Exact dimer ground states of a spin-1 chain with two dimers per cell

Each cell n ∈ ℤ has spins aₙ, bₙ, cₙ and dₙ of length 1 (ħ = 1), in that order. With Tₙ = aₙ + bₙ and Uₙ = cₙ + dₙ,

H = D + λV, D = Σₙ [0.5 Tₙ² + 0.5 Uₙ²], V = Σₙ [bₙ·Tₙ₊₁ − dₙ·Tₙ₊₁ + dₙ·Tₙ].

Singlets on these dimers have energy 0. Bracket the range −λ₋ ≤ λ ≤ λ₊ in which no state is lower.

Bounds are rounded outwards (lower ones down, upper ones up), but values after ≈ are rounded to the nearest. Percentages come from the printed bounds.

If C is a spin, or a sum of spins, outside a dimer of total spin T, and has length at most ℓ, then −r T²/2 ≤ C·T ≤ ℓ T²/2, with r = 1 for ℓ = ½ and ℓ + 1 otherwise, the triplet being the worst case. H ≥ 0 as long as each dimer's term in D pays for its terms in λV.

For λ > 0, the terms of V, grouped by dimer, obey (bₙ₋₁ + dₙ)·Tₙ − dₙ₋₁·Tₙ ≥ −(3 + 1) Tₙ²/2, so λ₊ ≥ 1/4. H is also the sum of the translates of

(1/6) T₁² + (1/3) T₂² + 0.5 U₁² + λ[b₁·T₂ − d₁·T₂ + d₁·T₁],

which on a₁…b₂ first turns negative at |λ| = 0.4127 for total spin 0, 0.3766 for 1, 0.5197 for 2 and 0.6692 for 3 (and no sooner for any other), so λ₊ ≥ 0.376.

Any state with ⟨λV⟩ < 0 wins once |λ| > ⟨D⟩/|⟨V⟩|. Trial states that gained little or nothing are left out. As a product state that repeats every two cells, couple d₂ + a₃ (spin 2) with c₂ to total spin 1, pointing up, so that, for example, ⟨c₂·d₂⟩ = −3/2, ⟨dᶻ₂⟩ = 3/4 and ⟨cᶻ₂⟩ = −1/2; point b₁, c₁ up and d₁, a₂, b₂ down. Per cell this has ⟨D⟩ = 29/8 and ⟨V⟩ = −43/8, so λ₊ ≤ 29/43 ≈ 0.6744. The best state of a finite run, with singlets elsewhere, gives λ₊ ≤ 0.5483 on a₁…d₂ (total spin 1). Matrix-product states of bond dimension χ give λ₊ ≤ 3.4711/6.3418 ≤ 0.5474 (χ = 4), 1.2086/2.6413 ≤ 0.4576 (χ = 8), 0.9527/2.1926 ≤ 0.4346 (χ = 16) and 0.9593/2.2174 ≤ 0.4327 (χ = 32). The shares printed above for a₁…b₂ are rounded, so its optimized bound below is higher. Sharing each term among its copies in a cluster, equally or optimally, gives these lower bounds on λ₊:

best cluster tried of each length | equal shares | optimized | short of 0.4327 by | time
a₁…b₂ | 0.365 | 0.377 | 13% | 0.06 s
d₁…b₃ | 0.373 | 0.379 | 12% | 0.4 s
c₁…b₃ | 0.370 | 0.382 | 12% | 4 s

So 0.382 ≤ λ₊ ≤ 0.4327. The lower bound comes from the row c₁…b₃, and the upper from the state with χ = 32, by separate certificates that are not printed.

For λ < 0, the terms of −V, grouped by dimer, obey dₙ₋₁·Tₙ − (bₙ₋₁ + dₙ)·Tₙ ≥ −(2 + 2) Tₙ²/2, so λ₋ ≥ 1/4.

As a product state that repeats every two cells, couple c₁ + a₂ (spin 2) with d₁ to total spin 1, pointing down, so that, for example, ⟨c₁·d₁⟩ = −3/2, ⟨cᶻ₁⟩ = −3/4 and ⟨dᶻ₁⟩ = 1/2; likewise c₂ + a₃ with d₂, pointing up; point b₁, b₂ down. Per cell this has ⟨D⟩ = 5/2 and ⟨V⟩ = 23/8, so λ₋ ≤ 20/23 ≈ 0.8696. Finite runs give λ₋ ≤ 0.7313 on a₁…b₂ (total spin 1) and 0.6025 on a₁…d₂ (1). Matrix-product states give λ₋ ≤ 0.7005/1.2309 ≤ 0.5691 (χ = 8), 0.6617/1.1946 ≤ 0.554 (χ = 16) and 0.6589/1.2035 ≤ 0.5475 (χ = 32). Clusters give these lower bounds on λ₋:

best cluster tried of each length | equal shares | optimized | short of 0.5475 by | time
a₁…b₂ | 0.420 | 0.497 | 9.2% | 0.08 s
a₁…c₂ | 0.420 | 0.497 | 9.2% | 0.3 s
c₁…b₃ | 0.477 | 0.501 | 8.5% | 4 s

So 0.501 ≤ λ₋ ≤ 0.5475. The lower bound comes from the row c₁…b₃, and the upper from the state with χ = 32, by separate certificates that are not printed.